How much do the electrons of Cm⁸⁺ repel?

The curium ion Cm⁸⁺ has 88 electrons and a fixed nucleus, with H = Σᵢ(−½∇ᵢ² − 96/rᵢ) + W (continuum, nonrelativistic, atomic units), where W sums 1/rᵢⱼ over 3828 pairs. Bound ⟨W⟩ and ⟨Σ1/rᵢ⟩ in an exact ground state, of energy E.

Bounds are rounded outwards (lower ones down, upper ones up). The gap and percentages come from the printed numbers.

The Hartree–Fock determinant [Xe] 4f¹⁴ 5d¹⁰ 5f⁵ 6s² 6p³ ⁹H gives E ≤ −28377. So for any number t, a lower bound L on H + tW gives, in the ground state, t⟨W⟩ ≥ L − E ≥ L + 28377. Smearing the 88 electrons to Gaussians of width s lowers their repulsion, and their difference from a screening charge (charges q shaped like exp(−r²/a²)) has a positive Coulomb energy. Dropping that square gives Onsager's inequality W ≥ Σᵢu(rᵢ) − D, with u(r) = maxₛ[Σq erf(r/√(a² + s²))/r − 1/(√(2π)s)] and D = ΣΣqq′/√(π(a² + a′²)). That leaves independent electrons, whose lowest levels we add up. At t = 0, (q, a) = (3.5, 0.021), (14.1, 0.077), (35.5, 0.23), (34.4, 0.69) gives D ≤ 10646.02 (the unrounded sum of self-energies near 233, 1030, 2186, 684 and cross terms near 698, 607, 197, 2329, 788, 1895). At a few radii, with one term for each Gaussian and the smeared electron's self-energy last, adding the terms as rounded:

r | best s | u(r) | screened charge 96 − ru
0.01 | 0.011 | 157 + 203 + 174 + 56 − 36 = 554 | 90.5
0.03 | 0.016 | 104 + 193 + 173 + 56 − 25 = 501 | 81.0
0.1 | 0.035 | 35.0 + 127.7 + 162.1 + 55.8 − 11.4 = 369.2 | 59.1
0.3 | 0.082 | 11.7 + 47.0 + 108.6 + 52.6 − 4.9 = 215.0 | 31.5
1 | 0.29 | 3.50 + 14.10 + 35.50 + 32.38 − 1.38 = 84.10 | 11.9
3 | 1.2 | 1.17 + 4.70 + 11.83 + 11.44 − 0.33 = 28.81 | 9.6

Lower bounds on the filled levels of −½∇² − 96/r + u are 1s² −4068.92, 2s² −720.61, 2p⁶ −700.39, 3s² −188.91, 3p⁶ −178.44, 3d¹⁰ −158.36, 4s² −52.57, 4p⁶ −47.56, 4d¹⁰ −38.04, 4f¹⁴ −24.72, 5s² −14.88, 5p⁶ −12.84, 5d¹⁰ −9.17, 6s² −5.38, 5f⁸ −4.78, so E ≥ −18177.94 − 10646.02 ≥ −28824. That gap, 447 or 1.6% of the upper bound's size, gets divided by t, so t can't be small, while a large t distorts the atom.

The ground state's kinetic energy is |E| (virial theorem), so rescaling it gives the sharper 2|E| − t⟨W⟩ ≤ 2√(|E||L|). As |E| − √(|E||L|) grows with |E| here, 28377 may stand for |E|. The table shows both versions.

t | L | ⟨W⟩, plain | ⟨W⟩, rescaled
−1 | −42025 | ≤ 13648 | ≤ 12313
−0.7 | −37452 | ≤ 12965 | ≤ 12067
−0.5 | −34684 | ≤ 12614 | ≤ 11982
−0.3 | −32151 | ≤ 12580 | ≤ 12188
−0.2 | −30976 | ≤ 12995 | ≤ 12711
−0.15 | −30413 | ≤ 13574 | ≤ 13339
−0.07 | −29545 | ≤ 16686 | ≤ 16518
0.07 | −28146 | ≥ 3300 | ≥ 3306
0.15 | −27420 | ≥ 6380 | ≥ 6434
0.2 | −26994 | ≥ 6915 | ≥ 7001
0.3 | −26208 | ≥ 7230 | ≥ 7373
0.5 | −24875 | ≥ 7004 | ≥ 7234
0.7 | −23852 | ≥ 6464 | ≥ 6744

At t = −0.5, with u and D multiplied by 0.5, (q, a) = (2.6, 0.018), (9.6, 0.058), (30.6, 0.15), (45.2, 0.38) gives 0.5D ≤ 6990.30 (the unrounded sum of self-energies near 74.9, 317, 1245, 1072 and cross terms near 232, 297, 174, 1031, 637, 1910) and, per electron, the lower bounds 1s² −4297.20, 2s² −899.18, 2p⁶ −887.92, 3s² −320.48, 3p⁶ −313.98, 3d¹⁰ −301.53, 4s² −147.63, 4p⁶ −144.01, 4d¹⁰ −137.11, 4f¹⁴ −127.40, 5s² −81.98, 5p⁶ −80.00, 5d¹⁰ −76.27, 5f¹⁰ −71.19, so H + tW ≥ −27693.00 − 6990.30 ≥ −34684. Hence ⟨W⟩ ≤ 2(28377 − √(28377 × 34684))/(−0.5) ≤ 11982.

At t = 0.3, with u and D multiplied by 1.3, (q, a) = (4.4, 0.024), (17, 0.093), (36.4, 0.31), (17.4, 1.1) gives 1.3D ≤ 10400.08 (the unrounded sum of self-energies near 418, 1612, 2217, 143 and cross terms near 1142, 756, 102, 2805, 393, 813) and, per electron, the lower bounds 1s² −3979.83, 2s² −658.92, 2p⁶ −633.74, 3s² −151.28, 3p⁶ −139.10, 3d¹⁰ −115.93, 4s² −30.34, 4p⁶ −25.17, 4d¹⁰ −15.62, 5s² −3.83, 4f¹⁴ −2.99, 5p⁶ −2.23, 20 at the edge of the continuum −0.01, so H + tW ≥ −15807.40 − 10400.08 ≥ −26208. Hence ⟨W⟩ ≥ 2(28377 − √(28377 × 26208))/0.3 ≥ 7373.

So 7373 ≤ ⟨W⟩ ≤ 11982, around the determinant's 10214. The width is 45% of that value and 10 times the energy gap, and rescaling removed 14% of the plain interval. The virial theorem also gives 96⟨Σ1/rᵢ⟩ = ⟨W⟩ + 2|E|, so ⟨Σ1/rᵢ⟩ is between (7373 + 56754)/96 ≥ 667 and (11982 + 57648)/96 ≤ 726. The determinant has 2 × 95.4 + 2 × 22.7 + 6 × 22.7 + 2 × 9.0 + 6 × 8.9 + 10 × 8.9 + 2 × 4.1 + 6 × 4.0 + 10 × 3.9 + 14 × 3.7 + 2 × 1.9 + 6 × 1.8 + 10 × 1.7 + 5 × 1.3 + 2 × 0.9 + 3 × 0.8 ≈ 698, subshell by subshell. The ratio of repulsion to nuclear attraction, ⟨W⟩/(⟨W⟩ + 2|E|), lies between 0.113 and 0.175.